Certified bond orders and spin densities of a seven-site cluster with 11 bonds in the Hubbard model

The seven sites have one orbital each, and the 11 bonds are 1–2–3–4–5, 1–4, 1–5, 2–4, 2–5, 3–5, 3–6 and 3–7. The Hamiltonian is H = −t Σ hᵢⱼ + U Σ nᵢ↑nᵢ↓, where hᵢⱼ = Σσ (c†ᵢσ cⱼσ + h.c.) hops along a bond. Here t = 1 and U = 6, so energies are in units of t.

Consider the lowest state of this finite lattice model with six electrons and total spin S = Sᶻ = 1, or the equal mixture if there are several. We bound its expectation values of 12 local operators X, such as h₃₆, Sᶻ₆, n₆↑n₆↓ and S₃·S₆. A bond's order is ⟨hᵢⱼ⟩/2.

Bounds are rounded outwards (lower ones down, upper ones up, after a tiny safety margin that can shift even round values). Ratios and percentages come from the printed numbers.

The one-electron levels are −3.739, −1.069, 0, 0.719, 1 (twice) and 2.089, so six free electrons close a shell below a gap of 0.719. Site by site, the frontier orbitals are (0, 0, 0, 0, 0, 0.71, −0.71) at 0 and (0.75, −0.18, −0.26, −0.18, −0.18, 0.36, 0.36) at 0.719. A Lanczos vector of spin 1 over 735 determinants shows that the lowest triplet has ⟨H⟩ ≤ −4.9766, against −4.2906 for the best determinant found, a correlation energy of 0.6860. So that triplet's ⟨X⟩ lies between the least and greatest values over all moments that obey its ceiling on ⟨H⟩, make ⟨A†B⟩ a positive semidefinite matrix, and have ⟨A†Z⟩ = 0 for Z = Σnᵢ − 6 and the total Sᶻ − 1 and S⁺. Operators that lead to an impossible sector are set to annihilate the state. They are also invariant under the 12 permutations of the sites that preserve H. A and B run over 1, cᵢσ, nᵢ, nᵢ↑nᵢ↓, cᵢ↑cᵢ↓ and the spins Sᵢ and the families below, together with adjoints, spin-rotated images and i ↔ j.

level | added | moments | ⟨H⟩ ≥ | room under the ceiling | room/correlation energy | seconds for all X
1 | nᵢ↓cᵢ↑ on the 7 sites | 154 | −5.9033 | 0.9267 | 135% | 2.0
2 | Sᶻᵢcⱼ↑ + S⁻ᵢcⱼ↓ on the 11 bonds; Sᶻᵢcₖ↑ + S⁻ᵢcₖ↓ on the 8 pairs i, k two bonds apart | 493 | −5.1349 | 0.1583 | 23% | 13
3 | nᵢcⱼ↑ on the 11 bonds; S⁺ᵢcⱼ↓ on the 11 bonds; three-site density matrices, ρ ⪰ 0 on the 17 connected triples; c†c and cc on all 21 pairs (the D, Q and G conditions) | 1459 | −5.0231 | 0.0465 | 6.8% | 170
4 | stationarity conditions, ⟨[H, A†B]⟩ = 0, true of any eigenstate, for A and B of the form cᵢ↑ or nᵢ↓cᵢ↑ | 1465 | −5.0156 | 0.0390 | 5.7% | 150

Each end of each interval on ⟨X⟩ has its own verified certificate.

X | free electrons | level 1 | level 2 | level 3 | level 4 | symmetry-averaged trial state
h₁₂ | 0.647 | [−0.04, 1.08] | [0.35, 0.90] | [0.547, 0.817] | [0.594, 0.762] | 0.707
h₂₃ | 0.598 | [0.03, 1.02] | [0.32, 0.77] | [0.416, 0.671] | [0.468, 0.606] | 0.540
h₂₄ | 1.007 | [−0.02, 1.20] | [0.30, 0.90] | [0.416, 0.649] | [0.451, 0.619] | 0.488
h₃₆ | 1.071 | [−0.11, 1.25] | [0.41, 1.00] | [0.566, 0.877] | [0.648, 0.773] | 0.731
h₃₆ − h₂₄ | 0.064 | [−0.93, 1.02] | [−0.25, 0.57] | [0.021, 0.401] | [0.092, 0.303] | 0.243
Sᶻ₁ | 0.284 | [−0.31, 0.51] | [−0.29, 0.39] | [−0.188, 0.069] | [−0.172, 0.034] | −0.137
Sᶻ₂ | 0.016 | [−0.17, 0.34] | [−0.05, 0.26] | [0.109, 0.206] | [0.121, 0.201] | 0.186
Sᶻ₆ | 0.317 | [−0.10, 0.51] | [0.12, 0.47] | [0.260, 0.417] | [0.271, 0.406] | 0.350
n₃↑n₃↓ | 0.255 | [−0.01, 0.30] | [0.015, 0.154] | [0.0375, 0.1143] | [0.0623, 0.0824] | 0.0727
n₆↑n₆↓ | 0.234 | [−0.001, 0.149] | [0.001, 0.067] | [0.0083, 0.0456] | [0.0182, 0.0294] | 0.0234
S₂·S₄ | −0.095 | [−0.36, 0.61] | [−0.25, 0.08] | [−0.108, −0.014] | [−0.096, −0.025] | −0.052
S₃·S₆ | −0.095 | [−0.68, 0.61] | [−0.40, −0.04] | [−0.355, −0.183] | [−0.332, −0.211] | −0.286

Level 1 proves that the interaction lowers ⟨n₆↑n₆↓⟩. Level 3 proves that ⟨h₃₆⟩ > ⟨h₂₄⟩ and that the interaction lowers ⟨S₃·S₆⟩. No level proves that the spin density on site 1 is negative, as in the trial state. Subtracting level 4's intervals of h₃₆ and h₂₄ would give [0.029, 0.322], 1.39 times as wide as bounding the difference itself. Stationarity narrows the intervals by 14% for Sᶻ₆ up to 74% for n₃↑n₃↓.

A worse trial state raises the ceiling. At level 3 the interval for h₂₄ then grows like this:

ceiling raised by | room | interval | width/√room
0 | 0.0465 | [0.416, 0.649] | 1.1
0.05 | 0.0965 | [0.375, 0.744] | 1.2
0.1 | 0.1465 | [0.342, 0.828] | 1.3
0.7 | 0.7465 | [0.066, 1.267] | 1.4

From the first row to the third, the width goes as the room to the power 0.64.